Building the Kantorovich potential of three electrons on 11 sites of a triangular lattice

A finite lattice model has three electrons, at most one per site. Along two unit vectors at 60°, the sites are A (2,0), B (1,1), C (2,1), D (4,1), E (1,2), F (2,2), G (3,2), H (1,3), J (2,3), K (0,4), L (1,4):

   A
  B C   D
   E F G
    H J
   K L

The softened Coulomb pair energy 180/(r + 1) is rounded to w = 90, 66, 60, 49, 45, 40, 39 at squared distances r² = 1, 3, 4, 7, 9, 12, 13. The mean occupations are ρ = A 0.4, B 0.2, C 0.1, D 0.2, E 0.1, F 0.3, G 0.4, H 0.4, J 0.4, K 0.3, L 0.2. A plan is a mixture of configurations (lists of occupied sites) with these means, and V is the least mean repulsion of any plan. No quantum state with these occupations has less.

The pair energies are
   B  C  D  E  F  G  H  J  K  L
A 90 90 49 66 60 49 49 45 40 39
B    90 45 90 66 49 60 49 49 45
C       60 90 90 66 66 60 49 49
D          49 66 90 49 60 39 45
E             90 60 90 66 66 60
F                90 90 90 60 66
G                   66 90 49 60
H                      90 90 90
J                         66 90
K                            90

Given any potential u on the sites, call a configuration's repulsion minus its sum of u its net energy. If c is the lowest of the 165 net energies, averaging gives V ≥ c + Σ u_i ρ_i. Start from the Hartree potential Σ_{j≠i} w_ij ρ_j, rounded: u = A 138, B 170, C 203, D 160, E 208, F 208, G 176, H 191, J 189, K 163, L 187. The lowest is DEL, with c = 154 − 160 − 208 − 187 = −401, so V ≥ −401 + 533.4 = 132.4.

If every lowest configuration has at most k electrons in a set S, but ρ(S) > k, raising u on S by δ gains δ(ρ(S) − k), until a fuller configuration ties. Each step scans many sets for an S with a large gain. It lists the configurations that are lowest, then one that ties with them soonest and its present net energy. A site written twice counts double, and is raised by 2δ.
1. S = AHK has ρ = 1.1 but gets none from DEL. CJK has 1 there, at 175 − 203 − 189 − 163 = −380, so δ = 21. Now u = (159, 170, 203, 160, 208, 208, 176, 212, 189, 184, 187), c = −401, V ≥ 155.5.
2. S = ABEFGHJ has ρ = 2.2 but gets 1 from CJK, DEL. CGH has 2 there, at 198 − 203 − 176 − 212 = −393, so δ = 8. Now u = (167, 178, 203, 160, 216, 216, 184, 220, 197, 184, 187), c = −409, V ≥ 165.1.
3. S = DFGJ has ρ = 1.3 but gets 1 from CGH, CJK, DEL, EGK. DEJ has 2 there, at 175 − 160 − 216 − 197 = −398, so δ = 11. Now u = (167, 178, 203, 171, 216, 227, 195, 220, 208, 184, 187), c = −420, V ≥ 168.4.
4. S = ABFGJL has ρ = 1.9 but gets 1 from CGH, CJK, DEJ, DEL, EGK. AFK has 2 there, at 160 − 167 − 227 − 184 = −418, so δ = 2. Now u = (169, 180, 203, 171, 216, 229, 197, 220, 210, 184, 189), c = −422, V ≥ 170.2.
5. S = FGJ has ρ = 1.1 but gets at most 1 from AFK, AFL, AGH, BGH, CGH, CJK, DEJ, DEL, EGK, EGL. BFJ has 2 there, at 205 − 180 − 229 − 210 = −414, so δ = 8. Now u = (169, 180, 203, 171, 216, 237, 205, 220, 218, 184, 189), c = −430, V ≥ 171.
6. S = ABDGJKL has ρ = 2.1 but gets at most 2 from AFK, AFL, AGH, BFJ, BGH, CGH, CJK, DEJ, EGK, EGL. BGK has 3 there, at 147 − 180 − 205 − 184 = −422, so δ = 8. Now u = (177, 188, 203, 179, 216, 237, 213, 220, 226, 192, 197), c = −446, V ≥ 171.8.
7. S = DFGHJKL has ρ = 2.2 but gets 2 from AFK, AFL, AGH, BFJ, BGH, BGK, CJK, DEJ, EGK, EGL. DFK has 3 there, at 165 − 179 − 237 − 192 = −443, so δ = 3. Now u = (177, 188, 203, 182, 216, 240, 216, 223, 229, 195, 200), c = −452, V ≥ 172.4.
8. S = ABDHJKL has ρ = 2.1 but gets at most 2 from AFK, AFL, AGH, BFJ, BGH, BGK, CJK, DEJ, DFK, EGK, EGL, FGK. AJK has 3 there, at 151 − 177 − 229 − 195 = −450, so δ = 2. Now u = (179, 190, 203, 184, 216, 240, 216, 225, 231, 197, 202), c = −456, V ≥ 172.6.
9. S = EFGHJKL has ρ = 2.1 but gets 2 from AFK, AFL, AGH, AJK, BFJ, BGH, BGK, CJK, DEJ, DFK. EGK has 3 there, at 175 − 216 − 216 − 197 = −454, so δ = 2. Now u = (179, 190, 203, 184, 218, 242, 218, 227, 233, 199, 204), c = −460, V ≥ 172.8.
10. S = DHHJKLL has ρ = 2.1 but gets at most 2 from AFK, AFL, AGH, AJK, BFJ, BGH, BGK, CJK, DEJ, DFK, EGK, EGL, FGK. AHJ has 3 there, at 184 − 179 − 227 − 233 = −455, so δ = 5. Now u = (179, 190, 203, 189, 218, 242, 218, 237, 238, 204, 214), c = −470, V ≥ 173.3.
11. S = FGJ has ρ = 1.1 but gets 1 from AFL, AGH, AHJ, AJK, BGH, CJK, DEJ, DFK, EGL. FJK has 2 there, at 216 − 242 − 238 − 204 = −468, so δ = 2. Now u = (179, 190, 203, 189, 218, 244, 220, 237, 240, 204, 214), c = −472, V ≥ 173.5.
12. S = ABCDDFGGHJJKLL has ρ = 4.1 but gets 4 from AFL, AGH, AHJ, AJK, BGH, CJK, DEJ, DFK, EGL, FJK. BGL has 5 there, at 154 − 190 − 220 − 214 = −470, so δ = 2. Now u = (181, 192, 205, 193, 218, 246, 224, 239, 244, 206, 218), c = −480, V ≥ 173.7.

The lowest configurations can now be mixed into ρ, and such a plan attains the bound:
probability | configuration | repulsion | sum of u
0.2 | AGH | 49 + 49 + 66 = 164 | 644
0.2 | BGH | 49 + 60 + 66 = 175 | 655
0.1 | AFL | 60 + 39 + 66 = 165 | 645
0.1 | AJK | 45 + 40 + 66 = 151 | 631
0.1 | CJK | 60 + 49 + 66 = 175 | 655
0.1 | DEJ | 49 + 60 + 66 = 175 | 655
0.1 | DFL | 66 + 45 + 66 = 177 | 657
0.1 | FJK | 90 + 60 + 66 = 216 | 696
Hence V = 0.2·164 + 0.2·175 + 0.1·165 + 0.1·151 + 0.1·175 + 0.1·175 + 0.1·177 + 0.1·216 = 173.7, which is 93.17 below the mean field, Σ_{i<j} w_ij ρ_i ρ_j = 266.87. Relative to that 93.17, the gap was 44% initially, 5.7% after step 3, 2.0% after step 6, 0.97% after step 9 and 0.21% after step 11.

A state with this density exceeds V by its mean net energy above c. The next configurations are BFL (1 above), BJK (2 above), DJK (2 above), BFJ (3 above), DHJ (3 above) and FGK (3 above). So any state with this density, quantum or classical, whose repulsion is at most 173.8 has at least 90% of its probability on the twelve lowest ones.